Ground-state bootstrap of a Fermi–Pasta–Ulam–Tsingou chain with fixed ends

On the whole of ℝ³, with ħ = 1, H = ½(p_x² + p_y² + p_z²) + V and
  V = 0.5[x² + (y − x)² + (z − y)² + z²] + 0.5[x³ + (y − x)³ + (z − y)³ − z³] + 0.25[x⁴ + (y − x)⁴ + (z − y)⁴ + z⁴] + (x² + y² + z²).
Bound the ground energy E₀ on both sides.

Bounds, including derived ones, are rounded outwards (lower ones down, upper ones up). Widths, growth factors and percentages come from the printed numbers, and keep two significant digits.

Expanded, V = 0.5x⁴ − x³y + 1.5x²y² − xy³ + 0.5y⁴ − y³z + 1.5y²z² − yz³ + 0.5z⁴ + 1.5x²y − 1.5xy² + 1.5y²z − 1.5yz² + 2x² − xy + 2y² − yz + 2z². The ground state is invariant under (x, y, z) → (−z, −y, −x). The partial derivatives of V are
  V_x = 2x³ − 3x²y + 3xy² − y³ + 3xy − 1.5y² + 4x − y
  V_y = −x³ + 3x²y − 3xy² + 2y³ − 3y²z + 3yz² − z³ + 1.5x² − 3xy + 3yz − 1.5z² − x + 4y − z
  V_z = −y³ + 3y²z − 3yz² + 2z³ + 1.5y² − 3yz − y + 4z
Stationarity, ⟨[H, O]⟩ = 0, gives
  O = xp_x: ⟨p_x²⟩ = 2⟨x⁴⟩ − 3⟨x³y⟩ + 3⟨x²y²⟩ − ⟨xy³⟩ + 3⟨x²y⟩ − 1.5⟨xy²⟩ + 4⟨x²⟩ − ⟨xy⟩
  O = yp_y: ⟨p_y²⟩ = −⟨x³y⟩ + 3⟨x²y²⟩ − 3⟨xy³⟩ + 2⟨y⁴⟩ − 3⟨y³z⟩ + 3⟨y²z²⟩ − ⟨yz³⟩ + 1.5⟨x²y⟩ − 3⟨xy²⟩ + 3⟨y²z⟩ − 1.5⟨yz²⟩ − ⟨xy⟩ + 4⟨y²⟩ − ⟨yz⟩
  O = p_x: 2⟨x³⟩ − 3⟨x²y⟩ + 3⟨xy²⟩ − ⟨y³⟩ + 3⟨xy⟩ − 1.5⟨y²⟩ + 4⟨x⟩ − ⟨y⟩ = 0
  O = xp_y − yp_x: −⟨x⁴⟩ + ⟨x³y⟩ − ⟨xy³⟩ − 3⟨xy²z⟩ + 3⟨xyz²⟩ − ⟨xz³⟩ + ⟨y⁴⟩ + 1.5⟨x³⟩ − 3⟨x²y⟩ − 3⟨xy²⟩ + 3⟨xyz⟩ − 1.5⟨xz²⟩ + 1.5⟨y³⟩ − ⟨x²⟩ − ⟨xz⟩ + ⟨y²⟩ = 0
  O = yp_z − zp_y: ⟨x³z⟩ − 3⟨x²yz⟩ + 3⟨xy²z⟩ − ⟨y⁴⟩ + ⟨y³z⟩ − ⟨yz³⟩ + ⟨z⁴⟩ − 1.5⟨x²z⟩ + 3⟨xyz⟩ + 1.5⟨y³⟩ − 3⟨y²z⟩ − 3⟨yz²⟩ + 1.5⟨z³⟩ + ⟨xz⟩ − ⟨y²⟩ + ⟨z²⟩ = 0
So E₀ = ⟨ε⟩, with ε = 1.5x⁴ − 3x³y + 4.5x²y² − 3xy³ + 1.5y⁴ − 3y³z + 4.5y²z² − 3yz³ + 1.5z⁴ + 3.75x²y − 3.75xy² + 3.75y²z − 3.75yz² + 4x² − 2xy + 4y² − 2yz + 4z².

Every state has ⟨O†O⟩ ≥ 0, and the ground state also has ⟨O†[H, O]⟩ ≥ 0, as O cannot lower its energy. For O = ∂_x + W, with a polynomial W, these are ⟨P⟩ ≥ 0 and ⟨N⟩ ≥ 0, where
  P = xV_x + W² − W_x, N = ½V_xx − 2WV_x + 0.5|∇W|², and likewise in the other variables.

From below:
  O = ∂_x − 0.11 + 2.1x − 0.32y − 0.03z + 0.09x² + 0.21xy + 0.07xz − 0.08y² − 0.05yz + 0.02z²: P₁ = 2.0081x⁴ − 2.9622x³y + 0.0126x³z + 3.0297x²y² + 0.0204x²yz + 0.0085x²z² − 1.0336xy³ − 0.0322xy²z + 0.0014xyz² + 0.0028xz³ + 0.0064y⁴ + 0.008y³z − 0.0007y²z² − 0.002yz³ + 0.0004z⁴ + 0.378x³ + 3.8244x²y + 0.2886x²z − 1.9704xy² − 0.2674xyz + 0.0798xz² + 0.0512y³ + 0.0368y²z − 0.0098yz² − 0.0012z³ + 8.3902x² − 2.3902xy − 0.1414xz + 0.12y² + 0.0302yz − 0.0035z² − 0.642x − 0.1396y − 0.0634z − 2.0879
  O = ∂_y − 0.34x + 2.1y − 0.34z + 0.36x² − 0.52xy + 0.52yz − 0.36z²: P₂ = 0.1296x⁴ − 1.3744x³y + 3.2704x²y² + 0.3744x²yz − 0.2592x²z² − 3xy³ − 0.5408xy²z + 0.3744xyz² + 2y⁴ − 3y³z + 3.2704y²z² − 1.3744yz³ + 0.1296z⁴ − 0.2448x³ + 3.3656x²y − 0.2448x²z − 5.184xy² + 0.2448xz² + 5.184y²z − 3.3656yz² + 0.2448z³ + 0.1156x² − 2.428xy + 0.2312xz + 8.41y² − 2.428yz + 0.1156z² + 0.52x − 0.52z − 2.1
  O = ∂_z + 0.11 − 0.03x − 0.32y + 2.1z − 0.02x² + 0.05xy − 0.07xz + 0.08y² − 0.21yz − 0.09z²: P₃ = 0.0004x⁴ − 0.002x³y + 0.0028x³z − 0.0007x²y² + 0.0014x²yz + 0.0085x²z² + 0.008xy³ − 0.0322xy²z + 0.0204xyz² + 0.0126xz³ + 0.0064y⁴ − 1.0336y³z + 3.0297y²z² − 2.9622yz³ + 2.0081z⁴ + 0.0012x³ + 0.0098x²y − 0.0798x²z − 0.0368xy² + 0.2674xyz − 0.2886xz² − 0.0512y³ + 1.9704y²z − 3.8244yz² − 0.378z³ − 0.0035x² + 0.0302xy − 0.1414xz + 0.12y² − 2.3902yz + 8.3902z² + 0.0634x + 0.1396y + 0.642z − 2.0879
  ε − 0.5P₁ − 0.5P₂ − 0.5P₃ = 0.43095x⁴ − 0.8307x³y − 0.0077x³z + 1.3503x²y² − 0.1981x²yz + 0.1211x²z² − 0.9872xy³ + 0.3026xy²z − 0.1981xyz² − 0.0077xz³ + 0.4936y⁴ − 0.9872y³z + 1.3503y²z² − 0.8307yz³ + 0.43095z⁴ − 0.0672x³ + 0.1501x²y + 0.018x²z − 0.1544xy² − 0.018xz² + 0.1544y²z − 0.1501yz² + 0.0672z³ − 0.25115x² + 0.394xy + 0.0258xz − 0.325y² + 0.394yz − 0.25115z² + 0.0293x − 0.0293z + 3.1379
This is 3.05 plus a sum of squares, whose exact Gram matrix has size 10.
Hence E₀ ≥ 3.05.

From above:
  O = ∂_x + 2.6x − 0.1y: N₄ = −10.4x⁴ + 16x³y − 16.2x²y² + 5.8xy³ − 0.2y⁴ − 15.6x²y + 8.4xy² − 0.3y³ − 17.8x² + 3xy + 1.3y² + 1.5y + 5.385
  O = ∂_y − 0.1x + 2.7y − 0.1z: N₅ = −0.2x⁴ + 6x³y − 0.2x³z − 16.8x²y² + 0.6x²yz + 16.6xy³ − 1.2xy²z + 0.6xyz² − 0.2xz³ − 10.8y⁴ + 16.6y³z − 16.8y²z² + 6yz³ − 0.2z⁴ + 0.3x³ − 8.7x²y + 0.3x²z + 16.2xy² − 0.3xz² − 16.2y²z + 8.7yz² − 0.3z³ + 1.3x² + 3.2xy − 0.4xz − 18.6y² + 3.2yz + 1.3z² − 1.5x + 1.5z + 5.655
  O = ∂_z − 0.1y + 2.6z: N₆ = −0.2y⁴ + 5.8y³z − 16.2y²z² + 16yz³ − 10.4z⁴ + 0.3y³ − 8.4y²z + 15.6yz² + 1.3y² + 3yz − 17.8z² − 1.5y + 5.385
  −ε − 0.22N₄ − 0.22N₅ − 0.22N₆ − 0.05V_x + 0.05V_z = 0.832x⁴ − 1.84x³y + 0.044x³z + 2.76x²y² − 0.132x²yz − 1.928xy³ + 0.264xy²z − 0.132xyz² + 0.044xz³ + 0.964y⁴ − 1.928y³z + 2.76y²z² − 1.84yz³ + 0.832z⁴ − 0.166x³ + 1.746x²y − 0.066x²z − 1.812xy² + 0.066xz² + 1.812y²z − 1.746yz² + 0.166z³ − 0.37x² + 0.486xy + 0.088xz − 0.33y² + 0.486yz − 0.37z² + 0.13x − 0.13z − 3.6135
This is −3.87 plus a sum of squares, whose exact Gram matrix has size 10.
Hence E₀ ≤ 3.87.

Give weight 1 to x, y and z and weight 2 to each momentum. Both conditions, for all O up to a total weight, and stationarity, for products of two such O, form a semidefinite program in the moments. Its least and greatest ⟨H⟩ bound E₀, and its duals are checked exactly. The width between the bounds is relative to the zero-point energy, E₀ − min V ≈ 3.26.

constraints | free moments | lower | upper | width | seconds
⟨V⟩ with position moments only | 18 | −0.0001 | none | — | 0.02
weight 2, without ⟨O†[H, O]⟩ ≥ 0 | 16 | 3.08 | none | — | 0.04
weight 2 (13 operators) | 24 | 3.08 | 3.61 | 0.16 | 0.06
weight 3 (32 operators) | 68 | 3.2612 | 3.2702 | 0.0028 | 0.4
weight 4 (71 operators) | 135 | 3.2624299 | 3.262461 | 9.5×10⁻⁶ | 4
weight 5 (140 operators) | 274 | 3.26243266 | 3.26243268 | 6.1×10⁻⁹ | 52

Trial states give E₀ ≤ 3.356 (Hartree product) and E₀ ≤ 3.26243267 (24 oscillator states a variable). The bootstrap's upper bound passes the first at weight 3.

With constraints left out at weight 3, each bound's distance from the opposite end of the best interval, [3.26243266, 3.26243267], grows by the factor in brackets:

restriction | lower | upper
no O above weight 2 mixes variables | 3.209 (×43) | 3.39 (×16)
no O above weight 2 mixes three variables | 3.2611 (×1.1) | 3.2704 (×1.0)
⟨O†O⟩ only without momenta | 1.89 (×1100) | 3.44 (×23)
no O of weight 3 acts on x or z | 3.13 (×110) | 3.51 (×32)
no O of weight 3 acts on y | 3.186 (×62) | 3.45 (×24)

The same constraints bound other means. The further columns are uncertified.

mean of | certified at weight 3 | a loose optimum at weight 2, without ⟨O†[H, O]⟩ ≥ 0 | Hartree product state
x | [0.0346, 0.0361] | 0.044 | 0.052
x² | [0.2229, 0.2241] | 0.24 | 0.21
y² | [0.2293, 0.2314] | 0.25 | 0.20
xy | [0.04076, 0.04164] | 0.037 | 0 within 10⁻⁴
xz | [0.00862, 0.00957] | 0.0067 | −0.0027
x⁴ | [0.1455, 0.1493] | 0.066 | 0.13
p_x² | [1.1714, 1.1758] | 1.07 | 1.21

The covariance of x and y is in [0.04076, 0.04164], so they are correlated. O = 0.73x + y + 0.73z − 0.07x² + 0.07z² − 0.01x³ − 0.01z³ has zero mean, ⟨O[H, O]⟩ ≤ 1.0208 and ⟨O²⟩ ≥ 0.5918, so E₁ − E₀ ≤ 1.725 (diagonalization gives 1.722). A Gaussian with variances 0.21, 0.2 and 0.21, centred at (0.05, 0, −0.05), gives E₀ ≤ 3.3585, above the best upper bound by 2.9% of the zero-point energy.